# Onsager's bound, improved by the squares of the random-phase approximation: four empty orbitals and two lone pairs of Be₅ as a trigonal bipyramid with edges of 2.60 Å

Be₅, as a trigonal bipyramid (apexes last) with edges of 2.60 Å. We keep 4 electrons in 6 localized RHF/6-31G orbitals, and freeze the other 16. Filled in the mean field: 1 = s(Be4), 2 = s(Be5). Empty: 3 = pz(Be4), 4 = px(Be5), 5 = pz(Be5), 6 = py(Be5). The exchange integrals (pq|pq) listed below are rounded up, to keep the repulsion positive.

H = Σ h_pq E_pq + ½ Σ (pq|rs) (E_pq E_rs − δ_qr E_ps), where E_pq = a†_p↑ a_q↑ + a†_p↓ a_q↓. It is defined by these rounded integrals, in millihartree, with h_pq = h_qp and (pq|rs) = (qp|rs) = (rs|pq). Any others are zero.
h11 = −887, h22 = −887, h33 = −691, h44 = −691, h55 = −691, h66 = −671, h12 = 61, h16 = 25, h26 = −48, h35 = 25
(11|11) = 312, (11|22) = 147, (11|33) = 327, (11|44) = 135, (11|55) = 135, (11|66) = 153, (22|22) = 312, (22|33) = 135, (22|44) = 327, (22|55) = 327, (22|66) = 324, (33|33) = 371, (33|44) = 122, (33|55) = 123, (33|66) = 140, (44|44) = 371, (44|55) = 332, (44|66) = 331, (55|55) = 371, (55|66) = 331, (66|66) = 372
(12|12) = 10, (13|13) = 64, (14|14) = 2, (15|15) = 2, (16|16) = 18, (23|23) = 2, (24|24) = 64, (25|25) = 64, (26|26) = 57, (34|34) = 1, (35|35) = 1, (36|36) = 5, (45|45) = 20, (46|46) = 19, (56|56) = 19
(11|12) = −2, (11|16) = 35, (11|26) = 22, (11|35) = −3, (22|12) = −2, (22|16) = −37, (22|26) = 6, (22|35) = −3, (33|12) = −1, (33|13) = −3, (33|16) = 41, (33|26) = 22, (33|35) = −3, (44|12) = −1, (44|16) = −41, (44|25) = 3, (44|26) = 8, (44|35) = −3, (44|56) = 1, (55|12) = −1, (55|16) = −41, (55|25) = −3, (55|26) = 8, (55|35) = −3, (55|56) = −1, (66|12) = −6, (66|16) = −45, (66|26) = 21, (66|35) = −2
(12|16) = 1, (12|26) = −15, (12|35) = −1, (13|15) = −3, (13|23) = 4, (13|25) = 4, (13|35) = 1, (13|36) = 15, (13|56) = 2, (14|24) = 4, (14|46) = −3, (15|25) = 4, (15|56) = −3, (16|26) = 3, (23|25) = −3, (23|36) = 1, (23|56) = −1, (24|34) = −1, (24|45) = 3, (24|46) = 4, (25|35) = 1, (25|36) = 1, (25|56) = 4, (45|46) = 1

Proved bounds are rounded outwards, the gaps between them come from the printed numbers, and a number after “at most” is rounded up. Means, estimates and other approximate numbers below are rounded one at a time, so a list of them can miss its exact total in the last digit, and one that shows as zero may just be small. The bounds and gains that are used to compare choices come from unrounded coefficients, so a proof with rounded ones can differ from them. Choices that are combined are tuned again together, so their gains do not simply add.

The aim is to bound the lowest energy E of 4 electrons from below, by writing H as nonnegative operators plus a one-electron operator. Write E12 for E_pq with p = 1 and q = 2, n1 = E11, T12 = E12 + E21 and |A|² = A†A.

## The repulsion as a sum of squares

Measure the densities from their mean-field values: δn1 = n1 − 2, δn2 = n2 − 2, δn3 = n3, δn4 = n4, δn5 = n5 and δn6 = n6. Let X_pq be δn_p for p = q and T_pq for p < q, and W = ½ Σ (pq|rs) X_pq X_rs, summed over p ≤ q and r ≤ s. Then H − W = Σ h_pq E_pq + J − S. Here J is the mean field's Hartree potential less its Hartree energy, and S = ½ Σ (pr|rq) E_pq is the self-interaction:
J = −1836 + 918 n1 + 918 n2 + 924 n3 + 924 n4 + 924 n5 + 954 n6 − 8 T12 − 4 T16 + 56 T26 − 12 T35
S = 204 n1 + 254.5 n2 + 222 n3 + 238.5 n4 + 238.5 n5 + 245 n6 + 5.5 T12 − 1.5 T13 + 0.5 T15 − 8 T16 + 18.5 T26 − 6 T35

Completing the square in each X in turn (a Cholesky factorization) writes W as a sum of squares of Hermitian operators, whose weights are all positive: δn1 156, δn2 121, δn3 13, δn4 13, δn5 10, δn6 13, T12 4.8, T13 32, T14 1.0, T15 0.93, T16 0.51, T23 0.86, T24 28, T25 23, T26 8.3, T34 0.49, T35 0.21, T36 0.51, T45 9.9, T46 6.3, T56 5.8. Dropping W, as Onsager did, leaves
H ≥ −1836 − 173 n1 − 223.5 n2 + 11 n3 − 5.5 n4 − 5.5 n5 + 38 n6 + 47.5 T12 + 1.5 T13 − 0.5 T15 + 29 T16 − 10.5 T26 + 19 T35
A one-electron operator is least when the lowest eigenvectors of its matrix are filled with two electrons each. Its eigenvalues, rounded down, are −254.1, −146.5, −18, −5.5, 23.4 and 41.9, so E ≥ −1836 − 2·254.1 − 2·146.5 = −2637.2. Here and below, weights and slacks are shown rounded, but the weights' signs and the bounds on the eigenvalues were checked in exact arithmetic.

## A trial state

H is small enough to diagonalize numerically, so we use the ground state and its energy to choose a short trial state, allowing up to seven configurations and 26 determinants in all. For an upper bound, mix these configurations, where |↑↓2000⟩ means a†_1↑ a†_2↓ a†_3↑ a†_3↓ acting on the vacuum, and so on:
φ1 = |220000⟩
φ2 = |022000⟩
φ3 = |200020⟩
φ4 = |200200⟩
φ5 = |200002⟩
φ6 = |↑↓2000⟩ − |↓↑2000⟩
φ7 = |↑↓0020⟩ − |↓↑0020⟩
The determinant |220000⟩ has the energy −2·887 − 2·887 + 312 + 312 + 4·147 − 2·10 = −2356. By the Slater–Condon rules, the lower triangle of ⟨φi|H + 2356|φj⟩ is
φ1: 0
φ2: 64, 419
φ3: 64, 0, 419
φ4: 64, 0, 20, 419
φ5: 57, 0, 19, 19, 500
φ6: −8, 106, 0, 0, 0, 1172
φ7: −8, 0, 106, 0, 0, 2, 1172
Take ψ = 50 φ1 − 7 φ2 − 7 φ3 − 7 φ4 − 5 φ5 + φ6 + φ7. Then ⟨ψ|H + 2356|ψ⟩ = −86407 and ⟨ψ|ψ⟩ = 2676, so E ≤ −2356 − 86407/2676 ≤ −2388.2.

## Where the slack is

Dropping W treats every X as if it could stay at zero. But in |220000⟩ a transition density T_ia, from an orbital i to an emptier orbital a, has ⟨T_ia²⟩ = n_i − n_a, so the loss should be near ½ Σ (n_i − n_a)(ia|ia) = 64 + 2 + 2 + 18 + 2 + 64 + 64 + 57 = 273. The bounds are in fact about 249.0 apart, of which ⟨W⟩ in ψ is 213.5, and 35.4 is the one-electron operator's mean in ψ above its minimum. Rounding accounts for the remaining 0.1.

## Squares that nearly vanish on the ground state

The de-excitation E_ia gives zero on the mean-field state, so a square built around it wastes little. With a little T_ia added, w E_ia + c T_ia = (w + c) E_ia + c E_ai has the form of an annihilation operator of the random-phase approximation. For any C = Σ c_pq X_pq and w > 0,
|w E_ia + C|²/w = w E_ai E_ia + ½ (T_ia C + C T_ia) + C²/w + ½ [E_ai − E_ia, C].
The two middle terms come out of W. The commutator is a one-electron operator, by [E_pq, E_rs] = δ_qr E_ps − δ_ps E_rq. The first term has to be paid for by the gap between the two orbitals' levels, which are the coefficients of n_i and n_a in the bound on H above. The operator E_ai E_ia is at most 2, and vanishes if a is empty or i is full, so for any split w = u + v with u, v ≥ 0,
2u (2 − n_i) + 2v n_a − w E_ai E_ia ≥ 0.
Subtracting this from H raises level i by 2u and lowers level a by 2v. For an estimate take C = c T_ia alone. It uses up the term ½ K T_ia² of W, where K = (ia|ia), when c + c²/w = K/2, and its commutator c (n_a − n_i) then gains c for each electron that i has more than a. The levels meet when 2w + 2c reaches their gap Δ, which gives c = KΔ/(2K + 2Δ).

| excitation i → a | K | Δ | c | w | estimated gain |
| --- | --- | --- | --- | --- | --- |
| 1 → 3 | 64 | 184 | 23.7 | 68 | 47 |
| 1 → 4 | 2 | 167.5 | 1 | 83 | 2 |
| 1 → 5 | 2 | 167.5 | 1 | 83 | 2 |
| 1 → 6 | 18 | 211 | 8.3 | 97 | 17 |
| 2 → 3 | 2 | 234.5 | 1 | 116 | 2 |
| 2 → 4 | 64 | 218 | 24.7 | 84 | 49 |
| 2 → 5 | 64 | 218 | 24.7 | 84 | 49 |
| 2 → 6 | 57 | 261.5 | 23.4 | 107 | 47 |

Excitations that share an orbital have to share its distance from the Fermi level, so begin with the best set that share none, leaving out any that gains under a tenth as much as the largest. That is 1 → 3 and 2 → 4, for an estimated gain of 96. Once T_ia² is used up, W can stay positive only if its other terms with T_ia go too. So each further X_pq enters C with about (ia|pq)/(1 + 2c/w), less whatever any other squares already take of that coupling. Since all the levels have to fit around one Fermi level, we take w and its split into u and v from a numerical optimization of every coefficient, and then tune them to suit this rule for C.

For 1 → 3 take u = 0 and v = 47:
94 n3 − 47 E31E13 ≥ 0
|47 E13 + C13|²/47 ≥ 0, with C13 = 21.8 T13 − 1.6 δn3 − 1.6 T15 + 2.1 T23 + 2.1 T25 + 0.5 T35 + 7.8 T36 + T56
½ [E31 − E13, C13] = −21.8 n1 + 21.8 n3 − 1.05 T12 + 0.8 T13 − 0.25 T15 − 3.9 T16 − 0.8 T35

For 2 → 4 take u = 18 and v = 40:
72 − 36 n2 + 80 n4 − 58 E42E24 ≥ 0
|58 E24 + C24|²/58 ≥ 0, with C24 = 22.9 T24 + 2.2 T14 − 0.6 T34 + 1.7 T45 + 2.2 T46
½ [E42 − E24, C24] = −22.9 n2 + 22.9 n4 − 1.1 T12 + 0.3 T23 − 0.85 T25 − 1.1 T26

Subtract all these nonnegative operators from H. An exact Cholesky factorization confirms that what remains of W is still a sum of squares. Its terms in the T_ia² are roughly
0.089 T13² + 0.92 T14² + 0.95 T15² + 9.0 T16² + 0.91 T23² + 0.058 T24² + 32 T25² + 29 T26²
Dropping it leaves
H ≥ −1908 − 151.2 n1 − 164.6 n2 − 104.8 n3 − 108.4 n4 − 5.5 n5 + 38 n6 + 49.65 T12 + 0.7 T13 − 0.25 T15 + 32.9 T16 − 0.3 T23 + 0.85 T25 − 9.4 T26 + 19.8 T35
Its eigenvalues, rounded down, are −211.4, −110.1, −108.6, −108.4, −1.7 and 43.5, so E ≥ −1908 − 2·211.4 − 2·110.1 = −2551.

The lower bound is at most 162.8 below the upper bound. Evaluating each nonnegative part in ψ shows where that slack lies.

| part | slack |
| --- | --- |
| the bound on E31E13 | 1.8 |
| the square for 1 → 3 | 7.1 |
| the bound on E42E24 | 4.2 |
| the square for 2 → 4 | 4.8 |
| what remains of W | 120.7 |
| the one-electron part | 24.0 |
| rounding of the total and of the rows above | 0.2 |

## What to add next

- A square for another excitation takes its exchange integral out of W, but competes for the same gaps.
- The bound on E_ai E_ia is loose when both electrons have moved from i to a. Squares of pair operators can put that slack to use. A plain square leaves a loss of K − 2c = K²/(K + Δ), which is roughly twice the pair's true correlation energy, so they should win back about half of that.
- Any sum q of the δn is an integer, so q(q + 1) ≥ 0 and q(q − 1) ≥ 0. Subtracting a multiple of the first spends some of W to lower those orbitals' levels, and of the second to raise them, which can leave more room for u and v.
- A leftover term in T_ia lets the one-electron part mix i and a without paying any repulsion. Centring the squares on another density adds that density's potential, which can cancel the term.

With every coefficient optimized numerically, the inequalities used so far would give about −2550.3. The table has a selection of candidates. Of the other excitations, we try only the five with the largest estimated gains. The last column is how much each candidate would add to that, optimized in the same way (computed, not proved).

| candidate | evidence | gain |
| --- | --- | --- |
| a square for 1 → 4 | what remains of W's T14² term is 2 in ψ, and level 4 is now 43 above level 1 | 1.7 |
| a square for 1 → 6 | what remains of W's T16² term is 17 in ψ, and level 6 is now 189 above level 1 | 23.4 |
| a square for 2 → 3 | what remains of W's T23² term is 2 in ψ, and level 3 is now 60 above level 2 | 0.9 |
| a square for 2 → 5 | what remains of W's T25² term is 45 in ψ, and level 5 is now 159 above level 2 | 36.8 |
| a square for 2 → 6 | what remains of W's T26² term is 44 in ψ, and level 6 is now 203 above level 2 | 24.9 |
| pair squares for 1 → 3 | ½ K²/(K + Δ) ≈ 8.3 | 5.4 |
| pair squares for 2 → 4 | ½ K²/(K + Δ) ≈ 7.3 | 5.9 |
| a downward shift of levels 1 and 3 | now at −151 and −105 | 0.3 |
| an upward shift of levels 2 and 4 | now at −165 and −108 | 0.0 |
| new centres | T16 has the coefficient 33, and level 6 is now 189 above level 1 | 4.1 |

Go through the best candidates in order of gain, keeping each that still adds enough to those already kept, up to three now and two more in a second and last round. What counts as enough is set afresh in each round, from its best gain and the distance to the upper bound. Take a square for 2 → 5, a square for 2 → 6 and a square for 1 → 6, for a bound of about −2459.5.

After that the others would add: a square for 1 → 4, 1.1; a square for 2 → 3, 0.7; pair squares for 1 → 3, 5.2; pair squares for 2 → 4, 6.0; a downward shift of levels 1 and 3, 3.9; an upward shift of levels 2 and 4, 0.0; new centres, 5.8. None of these is much more than a tenth of the distance to the upper bound, so stop there.

## The improved proof

Start again from Onsager's form of H, with new weights and with operators D in place of the C. The weights are found as before, and the D follow the same rule as the C. With that rule and the rounding, the proof can fall short of the optimized bound.

For 1 → 3 take u = 0 and v = 35:
70 n3 − 35 E31E13 ≥ 0
|35 E13 + D13|²/35 ≥ 0, with D13 = 20.2 T13 − 1.4 δn3 − 1.4 T15 + 1.9 T23 + T25 + 0.5 T35 + 6.9 T36 + 0.9 T56
½ [E31 − E13, D13] = −20.2 n1 + 20.2 n3 − 0.95 T12 + 0.7 T13 − 0.25 T15 − 3.45 T16 − 0.7 T35

For 2 → 4 take u = 0 and v = 39:
78 n4 − 39 E42E24 ≥ 0
|39 E24 + D24|²/39 ≥ 0, with D24 = 20.8 T24 + 1.9 T14 − 0.5 T34 + 1.4 T45 + 1.9 T46
½ [E42 − E24, D24] = −20.8 n2 + 20.8 n4 − 0.95 T12 + 0.25 T23 − 0.7 T25 − 0.95 T26

For 2 → 5 take u = 0 and v = 31:
62 n5 − 31 E52E25 ≥ 0
|31 E25 + D25|²/31 ≥ 0, with D25 = 19.5 T25 + 1.3 δn4 − 1.3 δn5 + 0.9 T13 + 1.8 T15 − 1.4 T23 + 0.4 T35 + 0.3 T36 + 1.7 T56
½ [E52 − E25, D25] = −19.5 n2 + 19.5 n5 − 0.9 T12 − 0.2 T23 + 0.65 T25 − 0.85 T26 − 0.7 T35

For 2 → 6 take u = 0 and v = 26:
52 n6 − 26 E62E26 ≥ 0
|26 E26 + D26|²/26 ≥ 0, with D26 = 17.1 T26 + 8.9 δn1 + 3.2 δn2 + 8.8 δn3 + 4.1 δn4 + 4.1 δn5 + 9.8 δn6 − 6.5 T12 + 0.8 T16
½ [E62 − E26, D26] = −17.1 n2 + 17.1 n6 − 0.4 T12 − 3.25 T16 − 3.3 T26

For 1 → 6 take u = 0 and v = 28:
56 n6 − 28 E61E16 ≥ 0
|28 E16 + D16|²/28 ≥ 0, with D16 = 7.1 T16 + 22.8 δn1 − 24.6 δn2 + 26.8 δn3 − 27.3 δn4 − 27.3 δn5 − 30.2 δn6 + 0.9 T12 + 0.8 T26
½ [E61 − E16, D16] = −7.1 n1 + 7.1 n6 − 0.4 T12 + 26.5 T16 + 0.45 T26

Subtract all these nonnegative operators from H. An exact Cholesky factorization confirms that what remains of W is still a sum of squares. Its terms in the T_ia² are roughly
0.12 T13² + 0.91 T14² + 0.84 T15² + 0.075 T16² + 0.83 T23² + 0.11 T24² + 0.21 T25² + 0.13 T26²
Dropping it leaves
H ≥ −1836 − 145.7 n1 − 166.1 n2 − 79.2 n3 − 104.3 n4 − 87 n5 − 94.2 n6 + 51.1 T12 + 0.8 T13 − 0.25 T15 + 9.2 T16 − 0.05 T23 + 0.05 T25 − 5.85 T26 + 20.4 T35
Its eigenvalues, rounded down, are −209, −105, −104.3, −103.7, −92.3 and −62.4, so E ≥ −1836 − 2·209 − 2·105 = −2464.

The lower bound is at most 75.8 below the upper bound. Evaluating each nonnegative part in ψ shows where that slack lies.

| part | slack |
| --- | --- |
| the bound on E31E13 | 1.4 |
| the square for 1 → 3 | 9.6 |
| the bound on E42E24 | 1.4 |
| the square for 2 → 4 | 8.0 |
| the bound on E52E25 | 1.2 |
| the square for 2 → 5 | 9.9 |
| the bound on E62E26 | 0.5 |
| the square for 2 → 6 | 12.5 |
| the bound on E61E16 | 1.0 |
| the square for 1 → 6 | 3.8 |
| what remains of W | 13.8 |
| the one-electron part | 12.5 |
| rounding of the total and of the rows above | 0.2 |

## Result

So −2464.0 ≤ E ≤ −2388.2 is proved for this Hamiltonian. The window is 75.8 millihartree wide, against the 32.2 by which the upper bound lies below the mean-field determinant. Diagonalizing in floating point gives E ≈ −2390.4, which isn't part of the proof.